Adsorbed layer on the honeycomb lattice, with a hard core and V₈

The infinite honeycomb lattice consists of the integer points (x, y) with x − y not divisible by 3, with metric R² = x² + xy + y². Each site has an occupation n = 0 or 1, and H = Σ V nᵢnⱼ, counting each pair once, with couplings labelled by symmetry class. No two particles may form a pair of class 1, 2, 3, 4, 5 or 6. The particles model adatoms on the threefold hollows of a close-packed layer, ignoring any lower symmetry of the substrate.

class | R² | example | pairs per site
1 | 1 | (1,0) to (0,1) | 3/2
2 | 3 | (2,0) to (0,1) | 3
3 | 4 | (−1,0) to (1,0) | 3/2
4 | 7 | (−2,0) to (0,1) | 3
5 | 9 | (−2,0) to (1,0) | 3
6 | 12 | (−2,0) to (0,2) | 3
8 | 16 | (−2,0) to (2,0) | 3/2

Bound the least energy per site E₀ at each coverage θ from 0 to close packing, for V₈ = −1.

With spatial averages θ = ⟨n⟩ and P = ⟨nᵢnⱼ⟩, the energy per site is E = (3/2)V₈P₈. An inequality that holds in every state of a small cluster can be averaged over all the cluster's symmetry images. That makes it a linear constraint on these moments in any configuration, periodic or not. Below, a, b, c, … are the values on a cluster's sites, in order, and brackets give the classes of their pairs. Coexisting domains of two structures attain the chord between their points (θ, E). Kanamori's method proves a chord to be E₀ by writing E minus the chord as a sum of nonnegative terms.

For V₈ = −1, E = −(3/2)P₈. A search of periodic cells suggests these structures, with moments (θ, P₈):
I: the empty lattice; (0, 0); E = 0
II: particles only at (0,1), (0,5), with periods (4,4), (−4,8) (32-site 4×4 cell); (1/16, 1/16); E = −3/32
III: particles only where 4x − y ≡ 1, 17 mod 36 (24-site cell); (1/12, 1/18); E = −1/12
IV: particles only where 4x − y ≡ 1, 17 mod 33 (22-site cell); (1/11, 1/33); E = −1/22

On the pair a (−2,0), b (2,0) [in class 8], L₁ = ⟨b(1−a)⟩ = θ − P₈ ≥ 0.
Chord I–II is exact, as E + (3/2)θ = (3/2)L₁ ≥ 0.
On the 24-site cluster a (1,−3), b (0,−2), c (2,−2), d (3,−2), e (0,−1), f (1,−1), g (3,−1), k (−2,0), l (−1,0), m (1,0), o (2,0), p (4,0), r (−3,1), s (−1,1), t (0,1), u (2,1), v (3,1), w (−2,2), β (0,2), γ (1,2), ζ (−2,3), η (−1,3), κ (1,3), ξ (0,4), add these lines, whose means follow the arrows:
  2(b + k + v + κ) + a + f + o + p + r + s + β + ξ − 4(d + e + l + m + t + u + γ + ζ) → −16θ
  −4(cw + gη) − 6(ar + pξ) − 7(bβ + fκ + ko + sv) → −48P₈
  4(eγ + lu) − (at + ds + dβ + fζ + mr + mξ + oζ + pt) → 0, in a further class 7, with R² = 13
  5(au + ep + lξ + rγ) − (aβ + fξ + or + ps) − 2(bγ + bη + cκ + eκ + gk + ku + lv + vw) → 0, in a further class 10, with R² = 21
  4dζ − (aγ + eξ + lp + ru) → 0, in a further class 11, with R² = 25
  2(ap + rξ) − (aζ + dr + dξ + pζ) → 0, in a further class 12, with R² = 27
Over 173 allowed states the least sum is −4, so L₂ = 1 − 4θ − 12P₈ ≥ 0.
Chord II–III is exact, as E − ((1/2)θ − 1/8) = (1/8)L₂ ≥ 0.
On a (2,−3), b (2,−2), c (3,−2), d (0,−1), e (1,−1), f (3,−1), g (−2,0), k (−1,0), l (1,0), m (2,0), o (−1,1), p (0,1), r (2,1), s (0,2), t (1,2), u (−1,3), add:
  a + g + u − (b + c + d + e + f + k + l + m + o + p + r + s + t) → −10θ
  −(ar + fu + gm) → −3P₈
  bt + co + cs + dt + fk + kr − (ao + du) − 2(ag + gu) → 0, in class 7
  cg + gt − (as + bu) → 0, in a further class 9, with R² = 19
  fg + gr − (at + cu) → 0, in class 10
Over 44 allowed states the least sum is −1, so L₃ = 1 − 10θ − 3P₈ ≥ 0.
Chord III–IV is exact, as E − (5θ − 1/2) = (1/2)L₃ ≥ 0.
On a (0,−2), b (2,−2), c (0,−1), d (1,−1), e (−2,0), f (−1,0), g (1,0), k (2,0), l (−1,1), m (0,1), o (−2,2), p (0,2) [63 pairs excluded; ap, bo, ek in class 8], the integer N = a+b+c+d+e+f+g+k+l+m+o+p has ⟨N⟩ = 12θ and ⟨N²⟩ = 12θ + 6P₈, so (N−1)(N−2) ≥ 0 gives L₄ = 1 − 12θ + 3P₈ ≥ 0.
Also 1/11 − θ = (1/22)L₃ + (1/22)L₄, so IV is close-packed.

So at chemical potential μ the ground state has θ = 1/16 for −3/2 < μ < 1/2 and θ = 1/12 for 1/2 < μ < 5. A linear program at fixed θ also bounds E₀, starting from the range that the one-site moment leaves each term alone (Fréchet's inequalities). The table gives its bound at the θ of II, III and IV as larger clusters are admitted, and the worst gap there, relative to |E| = 3/32 of II.

θ | 1/16 | 1/12 | 1/11 | gap
each term alone (Fréchet) | −3/32 | −1/8 | −3/22 | 97%
plus L on ≤ 12 sites | −3/32 | −1/8 | −3/22 | 97%
plus L on ≤ 16 sites | −3/32 | −1/12 | −1/22 | 0
plus L on ≤ 24 sites | −3/32 | −1/12 | −1/22 | 0

The searches whose results were kept took 0.3 s, with candidate clusters and inequalities already listed.